Jaynes–Cummings–Hubbard model on the chain of fused hexagons at filling 2

Each site of the infinite chain of fused hexagons (two legs ABAB…, with rungs between the A sites) holds any number of photons a, and one two-level atom with lowering operator σ, so that n = a†a + σ†σ counts excitations. An A site (1/2 of all) has 2 leg bonds and 1 rung bond, and a B site has 2 leg bonds.
H = −Σ_leg K_ij − Σ_rung K_ij + Σ u_i, with K_ij = a_i†a_j + h.c. and u = −15σ†σ − 30(a†σ + σ†a).
Bound e, the lowest energy per site at mean density ⟨n⟩ = 2.

Bounds and percentage ranges are rounded outwards (lower ends down, upper ends up). Gaps and other percentages come from the printed numbers.

Anderson's bound writes H as a sum of overlapping cluster Hamiltonians h, each at least its lowest level. A chemical potential handles the density: replacing u by v = u + 13.1n shifts e by 26.2. Each h conserves N = Σ n, so small N can be diagonalized (levels at or near the minimum are rounded down, to certified floors). For the tail of large N, h is bounded by a sum of one-site floors, since ±K_ij ≤ n_i + n_j, and a tangent to the lower polariton, −15/2 − √(225/4 + 900n), gives u ≥ −39.2 − 7.2n.
A leg bond, from A to B, has h = −K₁₂ + (1/3)v₁ + ½v₂. For N = 0…7 the lowest levels are 0, −12.705, −21.2, −22.141, −22.4202, −22.179, −21.564, −20.664, and none is below −19.540 from there to N = 10. For whole n the floor is (29/30)n − 196/15 ≥ 0.96n − 196/15 on A and 1.95n − 19.6 ≥ 0.96n − 19.6 on B, so h ≥ 0.96N − 98/3, which is at least −22.1067 from N = 11 on.
A rung bond has h = −K₁₂ + (1/3)(v₁ + v₂). For N = 0…8 the lowest levels are 0, −8.831, −16.999, −18.013, −18.4411, −18.43, −18.099, −17.523, −16.754. For whole n the floor is (29/30)n − 196/15 ≥ 0.96n − 196/15 on each end, so h ≥ 0.96N − 392/15, which is at least −17.4934 from N = 9 on.
So e ≥ −26.2 − 22.4202 + 1/4 × (−18.4411) ≥ −53.231.

For the star of bonds around an A site, let h be 0.81u + 10.75n at the centre, plus the mean of u + 13.36n − 2K over its 2 leg neighbours, plus 0.19u + 2.61n − 0.5K for its rung neighbour. For N = 0…10 the lowest levels are 0, −20.426, −33.052, −45.567, −50.286, −51.596, −52.284, −52.5759, −52.568, −52.305, −51.831, and none is below −51.184 from there to N = 35. For whole n the floor is 2.418n − 31.752 ≥ 0.72n − 31.752 on the centre, 2.08n − 19.6 ≥ 0.72n − 19.6 on each of 2 tips and 0.742n − 7.448 ≥ 0.72n − 7.448 on one tip, so h ≥ 0.72N − 78.4, which is at least −52.48 from N = 36 on. The stars add up to H with u replaced by u + 13.36n, so e ≥ −26.72 + 1/2 × (−52.5759) ≥ −53.008.

Trial states bound e from above. The best Gutzwiller product of one-site states that was found has probabilities P(0), P(1), … ≈ 0.001, 0.240, 0.464, 0.234, 0.053, 0.007, 0.001, <0.001, … with |⟨a⟩| = 1.16 and |⟨σ⟩| = 0.40 on A, and 0.001, 0.327, 0.489, 0.159, 0.022, 0.002, <0.001, … with |⟨a⟩| = 1.03 and |⟨σ⟩| = 0.37 on B. From its unrounded amplitudes, on-site energy −49.694 and hopping −3.077 give e ≤ −52.771. Products of clusters of 2 sites, holding 1/2 of the leg bonds, give −52.797. Matrix-product states of bond dimension 2, 4, 8 and 12 give −52.826, −52.854, −52.861 and −52.862.

In the table, a cluster's bonds first have equal weights within a class, each with its share of its ends. Then each u, n and bond gets its own weight. The chemical potential is optimized for every entry. Sectors up to the listed N (lower for a row's smaller clusters) are certified one by one, on symmetric states, which hold the lowest level by Perron–Frobenius. An asterisk means that the tail's floor is reached, so a higher N could do better. Gaps from the reweighted bounds to −52.862 are relative to T = 3.11, the size of the hopping energy in the matrix-product state.
clusters | sites | N ≤ | states in the largest sector | e ≥ (equal) | e ≥ (reweighted) | gap | seconds
bonds | 2, 2 | 18 | 72 | −53.230 | −53.226 | 12% | 0.4
pairs of adjacent bonds of one class + rung bonds | 3, 3, 2 | 27 | 1486 | −53.094 | −53.077 | 6.9% | 4
stars | 4, 3 | 35 | 58486 | −53.024 | −53.004* | 4.6% | 57

For the stars, leaving the weights of n, of u or of the bonds unoptimized gives −53.020, −53.019 or −53.016. With all weights free, also making equivalent sites agree on every P(n) up to n = 5 gives −52.995. Thus −52.995 ≤ e ≤ −52.862, and the Gutzwiller bound is too high by 2.9% to 7.3% of T.

With the hopping scaled by s, using reweighted pairs of adjacent bonds of one class + rung bonds:
s | e ≥ | Gutzwiller e ≤
1/4 | −50.881 | −50.701
1/2 | −51.536 | −51.299
3/4 | −52.288 | −52.014
5/4 | −53.886 | −53.549
3/2 | −54.710 | −54.343
2 | −56.387 | −55.965
As e is concave in s, the true hopping energy at s = 1 is at least (−56.387 + 52.862)/1 = −3.525 and at most (−52.862 + 51.536)/0.5 = −2.652.